A one-dimensional cluster ABCD with contact forces

The real line holds one particle A of mass 2, one particle B of mass 4, one particle C of mass 4 and one particle D of mass 1. H = Σpᵢ²/2mᵢ + Σgᵢⱼδ(xᵢ − xⱼ) over six pairs (ħ = 1), where g(AB) = 1, g(AC) = 0, g(AD) = −4, g(BC) = 0, g(BD) = −2 and g(CD) = −2. Is ABCD stable, and where is the bottom E of its spectrum?

Decimal bounds, including those on the margin of stability, are rounded outwards (lower ones down, upper ones up). Percentages come from the printed bounds.

A pair of reduced mass μ has the cusp exp(−κ|x|), with κ = −μg: κ(AB) = −1 × 4/3 = −4/3, κ(AC) = 0 × 4/3 = 0, κ(AD) = 4 × 2/3 = 8/3, κ(BC) = 0 × 2 = 0, κ(BD) = 2 × 4/5 = 8/5 and κ(CD) = 2 × 4/5 = 8/5. So AD is bound at −½ × 8/3 × 4 = −16/3, BD is bound at −½ × 8/5 × 2 = −8/5 and CD is bound at −½ × 8/5 × 2 = −8/5.

Hall–Post: the internal kinetic energy is the sum of the pairs' relative ones with weights (mᵢ + mⱼ)/11, and each weight divides that pair's energy. Dropping the AB repulsion leaves E ≥ −(16/3)/(3/11) − (8/5)/(5/11) − (8/5)/(5/11) = −5984/225 ≥ −26.5956.

Barta: E is at least the least Hψ/ψ of any positive ψ. The product ψ of the six cusps cancels every δ, and decays in each gap at the rate a = Σκ of the pairs spanning it. With vᵢ = −∂ᵢ ln ψ/mᵢ, the twelve orderings up to reflection have
ordering | a | v | Hψ/ψ = −Σ½mv² | probability
ABCD | 4/3, 64/15, 88/15 | −2/3, −11/15, −2/5, 88/15 | −4286/225 | 3/484
ABDC | 4/3, 64/15, 8/5 | −2/3, −11/15, 8/3, 2/5 | −1214/225 | 1/44
ACBD | 4/3, 44/15, 88/15 | −2/3, −2/5, −11/15, 88/15 | −4286/225 | 12/1331
ACDB | 4/3, 44/15, 4/15 | −2/3, −2/5, 8/3, 1/15 | −974/225 | 24/121
ADBC | 4/3, 28/15, 8/5 | −2/3, −8/15, 1/15, 2/5 | −206/225 | 4/77
ADCB | 4/3, 28/15, 4/15 | −2/3, −8/15, 2/5, 1/15 | −206/225 | 24/77
BACD | 4/15, 64/15, 88/15 | −1/15, −2, −2/5, 88/15 | −4846/225 | 15/484
BADC | 4/15, 64/15, 8/5 | −1/15, −2, 8/3, 2/5 | −1774/225 | 5/44
BCAD | 4/15, 28/15, 88/15 | −1/15, −2/5, −2, 88/15 | −4846/225 | 60/847
BDAC | 4/15, 44/15, 8/5 | −1/15, −8/3, 2/3, 2/5 | −974/225 | 20/121
CABD | 8/5, 44/15, 88/15 | −2/5, −2/3, −11/15, 88/15 | −4286/225 | 10/1331
CBAD | 8/5, 28/15, 88/15 | −2/5, −1/15, −2, 88/15 | −4846/225 | 10/847
The least value, in BACD, BCAD and CBAD, proves E ≥ −4846/225 ≥ −21.5378. The probabilities go as 1/Πa, and averaging gives E ≤ −958/165 ≤ −5.8060.

The v need not be a gradient. Squaring ∂ᵢ + mᵢvᵢ proves E ≥ −max Σ½mv² whenever the separation speeds of two neighbours, before and after their exchange, add up to at least −2g: −2 for AB, 0 for AC, 8 for AD, 0 for BC, 4 for BD and 4 for CD. The optimum rounds to this, with v reversed and negated in mirror images.
ordering | v | Σ½mv²
ABCD | 0, −0.67, −0.38, 4.23 | 10.13305
ABDC | −1.26, −1.22, 1.96, 1.35 | 10.1302
ACBD | −0.33, −0.31, −0.6, 4.27 | 10.13755
ACDB | −1.76, −0.91, 2.12, 1.25 | 10.126
ADBC | −2.8, −0.23, 0.59, 0.88 | 10.11145
ADCB | −2.82, −0.11, 0.86, 0.57 | 10.08745
BACD | 0, −1.23, −0.4, 4.07 | 10.11535
BADC | −0.37, −2.41, 1.63, 1.16 | 10.10155
BCAD | −0.15, −0.32, −1.15, 4.14 | 10.1421
BDAC | −1.23, −2.21, 1.75, 0.9 | 10.15035
CABD | −0.17, −0.19, −0.78, 4.2 | 10.1307
CBAD | −0.22, −0.05, −1.46, 3.97 | 10.11385
In BCAD, for instance, BC has −0.17 + 0.17 = 0 with CBAD, CA has −0.83 + 0.83 = 0 with BACD and AD has 5.29 + 2.71 = 8 with BCDA. Hence E ≥ −10.15035.

For an upper bound, let the rate in a gap depend freely on the two groups that it separates: a = 3.4 for A–BCD, 2 for B–ACD, 3 for C–ABD, 4.7 for D–ABC, 5.1 for AB–CD, 4.6 for AC–BD and 3.4 for AD–BC.
ordering | probability | v | Σ½mv² | contacts Σga
ABCD | 0.0400 | −1.7, −0.425, 0.1, 4.7 | 14.32 | 3.4 − 9.4 = −6
ABDC | 0.0627 | −1.7, −0.425, 2.1, 0.75 | 6.581 | 3.4 − 10.2 − 6 = −12.8
ACBD | 0.0444 | −1.7, −0.3, −0.025, 4.7 | 14.12 | −9.4
ACDB | 0.1043 | −1.7, −0.3, 2.6, 0.5 | 6.950 | −9.2 − 4 = −13.2
ADBC | 0.0941 | −1.7, 0, 0.1, 0.75 | 4.035 | −13.6 − 6.8 = −20.4
ADCB | 0.1411 | −1.7, 0, 0.35, 0.5 | 3.635 | −13.6 − 6.8 = −20.4
BACD | 0.0681 | −0.5, −1.55, 0.1, 4.7 | 13.97 | 2 − 9.4 = −7.4
BADC | 0.1066 | −0.5, −1.55, 2.1, 0.75 | 6.233 | 2 − 20.4 − 6 = −24.4
BCAD | 0.1021 | −0.5, −0.35, −0.65, 4.7 | 12.21 | −18.8
BDAC | 0.1182 | −0.5, −2.6, 0.8, 0.75 | 5.645 | −4 − 18.4 = −22.4
CABD | 0.0503 | −0.75, −0.8, −0.025, 4.7 | 12.81 | 4.6 − 9.4 = −4.8
CBAD | 0.0681 | −0.75, −0.1, −0.65, 4.7 | 12.61 | 3.4 − 18.8 = −15.4
The unrounded entries give E ≤ −8.3352, and sums of 3, 8 and 24 such functions give −8.4700, −8.6152 and −8.7243 (1.1 s).

Against E ≤ −8.7243, relative gaps are 205% for Hall–Post, 147% for Barta and 16% for the unrounded v, whose bound is −10.1233 (70 ms). Dropping the AB repulsion lowers that to −11.006. Uncertified, the optimum's multipliers (and the trial state) give probability 0.095 (0.127) to ADCB, 0.130 (0.110) to BCAD and 0.075 (0.108) to BDAC, the trial state's three likeliest orderings, while ⟨δ⟩ is 0.44 (1.02) for AB, 1.14 (1.60) for AC, 2.84 (2.72) for AD, 0.93 (1.33) for BC, 2.24 (1.69) for BD and 2.42 (2.07) for CD.

The same bound on the fragments gives thresholds of at least −7.9349 for B + ACD, at least −7.2057 for C + ABD, −16/3 for AD + BC, at least −4.0001 for A + BCD, −8/5 for AB + CD, −8/5 for AC + BD and 0 for D + ABC. So ABCD is stable, by at least 0.7894, or about 9.0% of |E|.